Choosing N-representability conditions beyond P, Q and G: 6 electrons in 6 orbitals of the methaniminium ion with its C–N bond stretched to 2.60 Å

The methaniminium ion (CH₄N⁺, SMILES C=[NH2+]), with its C–N bond stretched from 1.26 to 2.60 Å. Bond lengths in Å: C–H4 1.09. We keep 6 electrons in 6 atom-centred combinations of RHF/cc-pVDZ orbitals, and freeze the other 10. They are 1 = sp(C→H4), 2 = s(H4), 3 = sp(C→N), 4 = p(N→C), 5 = px(N), 6 = px(C).

H = Σ h_pq E_pq + ½ Σ (pq|rs)(E_pq E_rs − δ_qr E_ps), where E_pq = a_p†a_q + b_p†b_q, and a and b annihilate up and down electrons. Our bounds are for this finite model, defined by these rounded integrals, with h_pq = h_qp, (pq|rs) = (qp|rs) = (rs|pq) and all others zero. Repulsion integrals under 2 were replaced by their mean field. All energies are in millihartree.
h11 = −2602, h22 = −2039, h33 = −2605, h44 = −2499, h55 = −2334, h66 = −2398, h12 = −413, h13 = −154, h14 = 6, h23 = −105, h24 = −13, h34 = −46, h56 = 2
(11|11) = 808, (11|22) = 505, (11|33) = 548, (11|44) = 219, (11|55) = 187, (11|66) = 607, (22|22) = 812, (22|33) = 340, (22|44) = 172, (22|55) = 154, (22|66) = 377, (33|33) = 654, (33|44) = 287, (33|55) = 243, (33|66) = 540, (44|44) = 724, (44|55) = 622, (44|66) = 225, (55|55) = 676, (55|66) = 194, (66|66) = 610
(12|12) = 18, (13|13) = 47, (14|14) = 2, (16|16) = 62, (23|23) = 9, (26|26) = 4, (34|34) = 6, (36|36) = 67, (45|45) = 37
(11|12) = 13, (11|13) = 46, (11|14) = 10, (11|24) = −3, (11|34) = −17, (11|56) = −6, (22|12) = 37, (22|13) = 35, (22|14) = 6, (22|23) = −39, (22|24) = −10, (22|34) = −7, (22|56) = −2, (33|12) = −17, (33|13) = 17, (33|14) = −4, (33|23) = 24, (33|34) = −8, (33|56) = −2, (44|12) = −4, (44|13) = −6, (44|23) = 10, (44|34) = −21, (44|56) = −2, (55|12) = −3, (55|13) = −4, (55|23) = 8, (55|34) = −20, (55|56) = −3, (66|12) = −8, (66|13) = 21, (66|14) = 6, (66|23) = 11, (66|34) = −10, (66|56) = −5
(12|13) = 7, (12|23) = −4, (13|14) = −3, (13|23) = −8, (13|34) = −4, (16|26) = 2, (16|36) = 33, (16|46) = 3, (26|36) = 4, (36|45) = 3, (36|46) = 2

How cheaply can we bound the energy E of the lowest singlet to within 1.5? The variational 2-RDM (two-electron reduced density matrix) lower bound, or bootstrap, is a semidefinite program. Its unknowns are the one- and two-body moments (expectation values), and it minimizes ⟨H⟩ under conditions that the true state meets. The moments that it finds, the minimizer, need not be those of any state. They can be taken real, and averaged over spin rotations and the changes of orbitals' signs that leave H unchanged. We start with the sum rules ⟨N⟩ = 6, ⟨E_pq N⟩ = 6⟨E_pq⟩ and ⟨S²⟩ = 0, and with ⟨O†O⟩ ≥ 0 for every O that removes two electrons (the P condition), adds two (Q) or moves one (G). At each step we try further conditions, going on to larger ones, up to a limit, if none gains much. We shortlist them by their results, and from that list keep the cheapest that meets the target, or else the cheapest that gains at least half as much as the best.

For orbital 1, say, α1 = a1†a1, β1 = b1†b1, α1′ = 1 − α1, n1 = E11, m1 = 2 − n1, q1 = n1 − 1, S1 is its spin, and s1 projects on single occupation. A configuration lists the number of electrons in each orbital. The upper bound comes from a trial state, here the lowest singlet eigenvector, at −10274.99. Its main configurations, with their weights rounded down, are 111111 30.6%, 201111 14.5%, 110211 13.0%, 021111 7.6%, 200211 7.5%, 111120 3.5%. Numbers are computed in floating point unless they are called proved. Proved bounds are rounded outwards. Unproved energies and gains can be off by 1 in their last digit, as we round them so that they add up. Working uses the printed numbers, an expectation value given without working uses the unrounded moments, and a 0 may be a small number rounded.

Step 1. P, Q and G give −10301.26, which leaves a gap of 26.27. We show a few of the moments, rounded, in units of 10⁻³. We mostly pick ones that differ a lot from the trial state's, or that a test below depends on.
moment | meaning | trial state | minimizer
q5 | excess electrons in px(N) | 103 | 179
q6 | excess electrons in px(C) | −104 | −206
s6 | px(C) singly occupied | 891 | 784
q4q5 | excess electrons in p(N→C) times excess electrons in px(N) | −31 | −84
q5q6 | excess electrons in px(N) times excess electrons in px(C) | −106 | −195
E61E63 | electrons from sp(C→H4) to px(C) and from sp(C→N) to px(C) | −3 | −31
E62E53 | electrons from s(H4) to px(C) and from sp(C→N) to px(N) | 15 | 74
Against the trial state, the minimizer changes the terms of H that move no electrons by −45.8. Among the others, it saves most on moving two electrons from sp(C→H4) and sp(C→N) to px(C) (−1.8), then a pair from sp(C→N) to px(C) (−1.7), then an electron from px(N) to px(C) (−1.1).

To find the numbered tests, we scan thousands of simple inequalities at the minimizer, and pick a few that it breaks, favouring short ones with a large estimated gain. For contrast, we sometimes add one that it meets.

Erdahl's T1 condition is ⟨O†O + OO†⟩ ≥ 0 for any sum O of products of three annihilators. The three-body terms cancel.
(1) This tests the amplitude for moving two electrons from s(H4) and sp(C→N) to px(N) and px(C) with the T1 operators u = a5b5a6, v = a2b3a5 and w = a4b4a6, writing (u,v) for ⟨u†v + vu†⟩.
(u,u) = ⟨α5β5α6 + α5′β5′α6′⟩ = ⟨½ − ½ s5 + ½ q5q6⟩ = 500 − ½(813) + ½(−195) = −4, which is already impossible
(v,v) = ⟨α2β3α5 + α2′β3′α5′⟩ = ⟨¼ + ¼ q2q3 + ¼ q2q5 + ¼ q3q5 − ⅓ S2·S3 + ⅓ S2·S5 − ⅓ S3·S5⟩ = 250 + ¼(6) + ¼(−39) + ¼(82) − ⅓(−35) + ⅓(41) − ⅓(−135) ≈ 333
(w,w) = ⟨α4β4α6 + α4′β4′α6′⟩ = ⟨½ − ½ s4 + ½ q4q6⟩ = 500 − ½(676) + ½(80) = 202
(u,v) = ⟨−a6†b5†b3a2⟩ = ⟨−⅙ E52E63 − ⅓ E62E53⟩ = −⅙(11) − ⅓(74) = −26.5
(u,w) = ⟨a5†b5†b4a4⟩ = ⟨½ E54²⟩ = ½(−23) = −11.5
(v,w) = 0
For O = 13u + v + w, (O,O) = 169(−4) + 333 + 202 + 26(−26.5) + 26(−11.5) + 2(0) = −1129, which is impossible. The trial state gives 455.

(2) X = q4 + q5, the electrons in p(N→C) and px(N) less 2, takes integer values, so X² ≥ X.
⟨X⟩ = ⟨q4 + q5⟩ = 233 + 179 = 412
⟨X²⟩ = ⟨2 − s4 − s5 + 2 q4q5⟩ = 2000 − 676 − 813 + 2(−84) = 343
⟨½X(X − 1)⟩ = ½(343) − ½(412) = −34.5, which is impossible. The trial state gives 20.3.

(3) An odd number of electrons in px(N) and px(C) leaves a net spin. With Y = 2 q4 + q5 − q6 − 1 and T = S5 + S6, Y + 2Tz is odd, so its square is at least 1, and averaging over rotations gives 3Y² + 4T² ≥ 3.
⟨Y²⟩ = ⟨7 − 4 q4 − 2 q5 + 2 q6 − 4 s4 − s5 − s6 + 4 q4q5 − 4 q4q6 − 2 q5q6⟩ = 7000 − 4(233) − 2(179) + 2(−206) − 4(676) − 813 − 784 + 4(−84) − 4(80) − 2(−195) = 731
⟨T²⟩ = ⟨¾ s5 + ¾ s6 + 2 S5·S6⟩ = ¾(813) + ¾(784) + 2(−562) ≈ 74
⟨3Y² + 4T² − 3⟩ = 3(731) + 4(74) − 3000 = −511, which is impossible. The trial state gives 860.

T2 is like T1, but for products of a creator followed by two annihilators. Braces limit O to some orbitals. Three sets in braces give the orbitals for each of O's three factors. Doublet or quartet limits O to that spin.
A condition's cost is its number of Lagrange multipliers: one for an equation or inequality, and r(r + 1)/2 for each spin block with r rows, which makes 2034 for P, Q and G. Its least eigenvalue is that of its matrix at the current minimizer, in the moments' units, with a row for each distinct product of operators. Its gain is the rise in the bound when we add it and solve again.
To search for good orbitals for a type of condition, we estimate the gains of many choices, solve with up to three of the most promising, and list the best. Other candidates may just take the orbitals of a numbered test. In all we solve with 16 conditions, and list 8.
condition | cost | least eigenvalue | gain
(1) with any coefficients | 6 | −6.9 | 0.25
(2) for every choice of orbitals | 15 | – | 4.29
T1 on {1,3,4} | 37 | −6.0 | 0.38
(3) for every choice of orbitals | 120 | – | 0.92
T2 on {1,2,3,4}†{5,6}{5,6} | 146 | −8.3 | 0.29
T1 on {3,6}{4,5}{2,4,5} | 157 | −9.0 | 0.32
quartet T2 on {1,2,3,6} | 300 | −5.0 | 1.41
quartet T2 on {1,2,4,6}†{3,5,6}{4,5,6} | 300 | −9.3 | 0.66
We keep (2) for every choice of orbitals, and the gap falls to 21.98.

Step 2.
moment | meaning | trial state | minimizer
q6 | excess electrons in px(C) | −104 | −196
s6 | px(C) singly occupied | 891 | 795
q1q6 | excess electrons in sp(C→H4) times excess electrons in px(C) | −22 | −59
S2·S6 | spin correlation of s(H4) and px(C) | −33 | −52
E65 | an electron from px(N) to px(C) | 404 | 483

(4) This tests the amplitude for moving an electron from sp(C→H4) to sp(C→N) with the T1 operators u = a1a2a6, v = a2a3a6 and w = a1a3a6.
(u,u) = ⟨α1α2α6 + α1′α2′α6′⟩ = ⟨¼ + ¼ q1q2 + ¼ q1q6 + ¼ q2q6 + ⅓ S1·S2 + ⅓ S1·S6 + ⅓ S2·S6⟩ = 24
(v,v) = ⟨α2α3α6 + α2′α3′α6′⟩ = ⟨¼ + ¼ q2q3 + ¼ q2q6 + ¼ q3q6 + ⅓ S2·S3 + ⅓ S2·S6 + ⅓ S3·S6⟩ = 251
(w,w) = ⟨α1α3α6 + α1′α3′α6′⟩ = ⟨¼ + ¼ q1q3 + ¼ q1q6 + ¼ q3q6 + ⅓ S1·S3 + ⅓ S1·S6 + ⅓ S3·S6⟩ = 249
(u,v) = ⟨a3†a1 − a3†a1α2 − a3†a1α6⟩ = ⟨⅙ E31 − ⅙ E31q2 − ⅙ E31q6 + ⅙ E21E32 + ⅙ E61E36⟩ = 78
(u,w) = ⟨−a3†a2 + a3†a2α1 + a3†a2α6⟩ = ⟨−⅙ E32 + ⅙ E32q1 + ⅙ E32q6 − ⅙ E12E31 − ⅙ E62E36⟩ = −57
(v,w) = ⟨−a2†a1 + a2†a1α3 + a2†a1α6⟩ = ⟨−⅙ E21 + ⅙ E21q3 + ⅙ E21q6 − ⅙ E31E23 − ⅙ E61E26⟩ = −82
For O = 7u − 2v + w, (O,O) = 49(24) + 4(251) + 249 − 28(78) + 14(−57) − 4(−82) = −225, which is impossible. The trial state gives 54.

(5) The spin of px(N) can couple to px(C) only while that holds one electron, and S5·S6 is −¾ in a singlet and ¼ in a triplet. So S5·S6 ≥ −¾ s6.
⟨¾ s6 + S5·S6⟩ = ¾(795) + (−574) = 22.25, so it holds. The trial state gives 45.

We can ask that a few orbitals have a positive reduced density matrix, with only the electron numbers and spins that the other orbitals can complete. Its higher moments are new unknowns, shared with any other condition on those orbitals. A density matrix has a row for each allowed state. Higher moments are chosen to make the least eigenvalue as large as possible, even where kept conditions share them.
We solve with 17 conditions, and list 8.
condition | cost | least eigenvalue | gain
(5) alone | 1 | – | 0.00
T1 on {6}{1,3}{2,3} | 34 | −4.7 | 0.79
T2 on {1,2,3,4}†{5}{5,6} | 88 | −10 | 0.14
T1 on {1,2,3,6} | 220 | −6.6 | 2.66
quartet T2 on {1,2,4,6}†{3,5,6}{4,5,6} | 300 | −6.2 | 0.51
quartet T2 on {1,2,3,6} | 300 | −4.5 | 1.21
density matrices of {1,2,3}, {3,4,5} and {3,4,6} | 315 | −1.4 | 11.47
quartet T2 on {1,3,4,6}†{1,4,5,6}{3,4,5,6} | 820 | −15 | 2.07
We keep the density matrices of {1,2,3}, {3,4,5} and {3,4,6}, and the gap falls to 10.51.

Step 3. The unit is now 10⁻⁴.
moment | meaning | trial state | minimizer
s5 | px(N) singly occupied | 8908 | 8494
s6 | px(C) singly occupied | 8908 | 8479
E65 | an electron from px(N) to px(C) | 4041 | 5176
E43E65 | electrons from sp(C→N) to p(N→C) and from px(N) to px(C) | 5772 | 6742
E61E63 | electrons from sp(C→H4) to px(C) and from sp(C→N) to px(C) | −33 | −181

T2′ extends T2 by letting each of its two squares add its own single annihilators, on any of the same orbitals, to O.
(6) This tests the amplitude for moving an electron from px(N) to px(C) with the T2′ operators u = E65a5, v = β5′a5, w = E35a4 and x = q4a5.
(u,u) = ⟨½ − ½ s5 − ½ q5q6⟩ = 1468
(v,v) = ⟨α5β5′ + α5′β5′⟩ = ⟨½ − ½ q5⟩ = 4288
(w,w) = ⟨½ − ½ q3q4 − ½ q3q5 + ½ q4q5 − 2 S3·S5⟩ = 8683
(x,x) = ⟨1 − s4⟩ = 3558
(u,v) = ⟨½ E65 − ½ E65m5⟩ = 2294
(u,w) = ⟨−½ E43E65 − ½ E63E45⟩ = −2073
(u,x) = ⟨½ E65q4⟩ = 106
(v,w) = ⟨½ E43q5 + ½ E53E45⟩ = −1139
(v,x) = ⟨½ q4 − ½ q4q5⟩ = 1406
(w,x) = ⟨−½ E43n4 − ½ E53E45⟩ = −949
For O = 5u − 3v + w + x, (O,O) = 25(1468) + 9(4288) + 8683 + 3558 − 30(2294) + 10(−2073) + 10(106) − 6(−1139) − 6(1406) + 2(−949) = −4457, which is impossible. The trial state gives 7419.

We solve with 21 conditions, and list 10.
condition | cost | least eigenvalue | gain
(6) with any coefficients | 10 | −141 | 0.20
quartet T2 on {4,5,6} | 45 | −21 | 0.04
T2 on {2,3,4}†{5,6}{5,6} | 84 | −148 | 0.26
quartet T2 on {3,5,6}†{3,5,6}{4,5,6} | 171 | −92 | 0.44
T1 on {1,2,3,6} | 220 | −46 | 1.25
T2′ on {3,4,5,6}†{5}{4,5} | 220 | −91 | 0.43
density matrix of {1,2,3,6} | 860 | −2.0 | 4.48
T1 on {1,2,3,5,6} | 875 | −82 | 2.85
quartet T2 on {1,3,4,5,6} | 1275 | −170 | 2.14
quartet T2 on {1,3,5,6}†{1,3,4,5,6}{2,3,4,5,6} | 1830 | −163 | 2.86
We keep the density matrix of {1,2,3,6}, and the gap falls to 6.03.

Step 4.
moment | meaning | trial state | minimizer
s5 | px(N) singly occupied | 8908 | 8636
S3·S5 | spin correlation of sp(C→N) and px(N) | −1480 | −1292
E42 | an electron from s(H4) to p(N→C) | −1062 | −821
E65 | an electron from px(N) to px(C) | 4041 | 4987
E43E65 | electrons from sp(C→N) to p(N→C) and from px(N) to px(C) | 5772 | 6482
Against the trial state, the minimizer changes the terms of H that move no electrons by −2.8. Among the others, it saves most on moving an electron from px(N) to px(C) (−2.7), then an electron from s(H4) to p(N→C) (−1.1), then an electron from sp(C→H4) to p(N→C) (−1.0).

(7) This tests the amplitude for moving an electron from px(N) to px(C) with the T2′ operators u = E65a5, v = β5′a5, w = E35a4 and x = q4a5.
(u,u) = ⟨½ − ½ s5 − ½ q5q6⟩ = 1315
(v,v) = ⟨α5β5′ + α5′β5′⟩ = ⟨½ − ½ q5⟩ = 4354
(w,w) = ⟨½ − ½ q3q4 − ½ q3q5 + ½ q4q5 − 2 S3·S5⟩ = 8580
(x,x) = ⟨1 − s4⟩ = 3505
(u,v) = ⟨½ E65 − ½ E65m5⟩ = 2199
(u,w) = ⟨−½ E43E65 − ½ E63E45⟩ = −1978
(u,x) = ⟨½ E65q4⟩ = 49
(v,w) = ⟨½ E43q5 + ½ E53E45⟩ = −1089
(v,x) = ⟨½ q4 − ½ q4q5⟩ = 1401
(w,x) = ⟨−½ E43n4 − ½ E53E45⟩ = −1089
For O = 6u − 3v + w + x, (O,O) = 36(1315) + 9(4354) + 8580 + 3505 − 36(2199) + 12(−1978) + 12(49) − 6(−1089) − 6(1401) + 2(−1089) = −7751, which is impossible. The trial state gives 5538.

We solve with 11 conditions, and list 6.
condition | cost | least eigenvalue | gain
(7) with any coefficients | 10 | −180 | 0.38
density matrix of {3,4,5,6} | 860 | −8.6 | 2.76
T1 on {1,3,4,5,6} | 875 | −211 | 1.04
quartet T2 on {1,3,4,5,6} | 1275 | −196 | 1.23
quartet T2 on {1,2,3,4,5,6}†{1,4,5,6}{3,4,5,6} | 1830 | −199 | 1.40
quartet T2 on {1,3,5,6}†{1,3,4,5,6}{2,3,4,5,6} | 1830 | −166 | 1.18
We keep the density matrix of {3,4,5,6}, and the gap falls to 3.27.

Step 5.
moment | meaning | trial state | minimizer
q6 | excess electrons in px(C) | −1038 | −1175
s1 | sp(C→H4) singly occupied | 5602 | 5642
s6 | px(C) singly occupied | 8908 | 8769
E41 | an electron from sp(C→H4) to p(N→C) | −2273 | −2439
E21E42 | electrons from sp(C→H4) to s(H4) and from s(H4) to p(N→C) | −237 | 89

(8) This tests the amplitude for moving an electron from sp(C→H4) to s(H4) with the T1 operators u = a1a2b2, v = a1b1a2, w = a1b2a4 and x = a1b1a4.
(u,u) = ⟨α1α2β2 + α1′α2′β2′⟩ = ⟨½ − ½ s2 + ½ q1q2⟩ = 300
(v,v) = ⟨α1β1α2 + α1′β1′α2′⟩ = ⟨½ − ½ s1 + ½ q1q2⟩ = 314
(w,w) = ⟨α1β2α4 + α1′β2′α4′⟩ = ⟨¼ + ¼ q1q2 + ¼ q1q4 + ¼ q2q4 − ⅓ S1·S2 + ⅓ S1·S4 − ⅓ S2·S4⟩ = 2541
(x,x) = ⟨α1β1α4 + α1′β1′α4′⟩ = ⟨½ − ½ s1 + ½ q1q4⟩ = 2268
(u,v) = ⟨b2†b1 − b2†b1α1 − b2†b1α2⟩ = ⟨−½ E21n2 + ½ E21m1⟩ = 275
(u,w) = ⟨a4†a2 − a4†a2α1 − a4†a2β2⟩ = ⟨−⅙ E42 + ½ E42m2 − ⅙ E42q1 + ⅙ E12E41⟩ = −624
(u,x) = ⟨−a4†b1†b2a2⟩ = ⟨−½ E12E42⟩ = 147
(v,w) = ⟨a4†b2†b1a2⟩ = ⟨⅙ E41 + ⅙ E41q2 + ⅓ E21E42⟩ = −254
(v,x) = ⟨−a4†a2 + a4†a2α1 + a4†a2β1⟩ = ⟨½ E42q1⟩ = 511
(w,x) = ⟨−b2†b1 + b2†b1α1 + b2†b1α4⟩ = ⟨⅓ E21 − ½ E21m1 + ⅓ E21q4 + ⅙ E41E24⟩ = 867
For O = 15u − 13v + 2w + x, (O,O) = 225(300) + 169(314) + 4(2541) + 2268 − 390(275) + 60(−624) + 30(147) − 52(−254) − 26(511) + 4(867) = −3892, which is impossible. The trial state gives 4415.

We solve with 16 conditions, and list 10.
condition | cost | least eigenvalue | gain
T1 on {1}{1,2}{2,4} | 16 | −11 | 0.23
density matrix of {1,2,4} | 105 | −1.1 | 0.68
T1 on {1,2,3,4} | 220 | −35 | 0.56
quartet T2 on {1,2,3,4,6}†{3,5,6}{4,5,6} | 465 | −50 | 0.16
quartet T2 on {1,3,4,5,6} | 1275 | −60 | 0.47
quartet T2 on {1,2,3,4,5,6}†{1,4,5,6}{3,4,5,6} | 1830 | −100 | 0.54
all of T1 | 2695 | −128 | 1.49
T2′ on {1,2,3,4} | 2928 | −69 | 0.76
T2 on {1,2,3,4,6}†{5,6}{1,3,4,6} | 3480 | −90 | 0.45
quartet T2 | 4095 | −129 | 0.91
We keep all of T1, and the gap falls to 1.78.

Step 6.
moment | meaning | trial state | minimizer
q6 | excess electrons in px(C) | −1038 | −1147
s5 | px(N) singly occupied | 8908 | 8814
s6 | px(C) singly occupied | 8908 | 8791
E42 | an electron from s(H4) to p(N→C) | −1062 | −944
E65 | an electron from px(N) to px(C) | 4041 | 4180

Three-positivity is ⟨O†O⟩ ≥ 0 for every O with terms of degree one and three, with the three-body moments as new unknowns.
We solve with 8 conditions, and list 4.
condition | cost | least eigenvalue | gain
density matrix of {1,2,4,6} | 860 | −0.20 | 0.29
three-positivity on {1,3,4} | 1094 | 1.7 | 0.09
quartet T2 on {1,2,3,4,5}†{1,4,5,6}{3,4,5,6} | 1275 | −8.2 | 0.04
quartet T2 | 4095 | −14 | 0.11
The last addition has cut the gain of quartet T2 from 0.91 to 0.11. We keep the density matrix of {1,2,4,6}, and the gap falls to 1.49.

These six additions cost 5605, and meet the target. Leaving out each addition in turn would lose 0.00, 0.00, 0.77, 1.65, 0.52 and 0.29. So the density matrices of {1,2,3}, {3,4,5} and {3,4,6}, the costliest that the target can spare, could now be dropped, which would save 315 and leave a gap of 1.49. For comparison, P, Q and G would leave 18.24 with all of T1 at a cost of 2695, or 10.81 with all of T2′ at a cost of 30201.

For the conditions that we kept, the Lagrange multipliers write H as a constant plus terms with nonnegative expectation values (a sum-of-squares certificate, too long to print). Rounding them and the trial state, checking in exact arithmetic and rounding the result outwards proves −10276.48 ≤ E ≤ −10274.98.
Evaluating the certificate in the trial state shows where the remaining gap is, rounded so as to add up: 0.04 in P, 0.11 in Q, 0.22 in G, 0.04 in the density matrices of {1,2,3}, {3,4,5} and {3,4,6}, 0.13 in the density matrix of {1,2,3,6}, 0.47 in the density matrix of {3,4,5,6}, 0.36 in all of T1 and 0.12 in the density matrix of {1,2,4,6}. The other condition has under 0.01.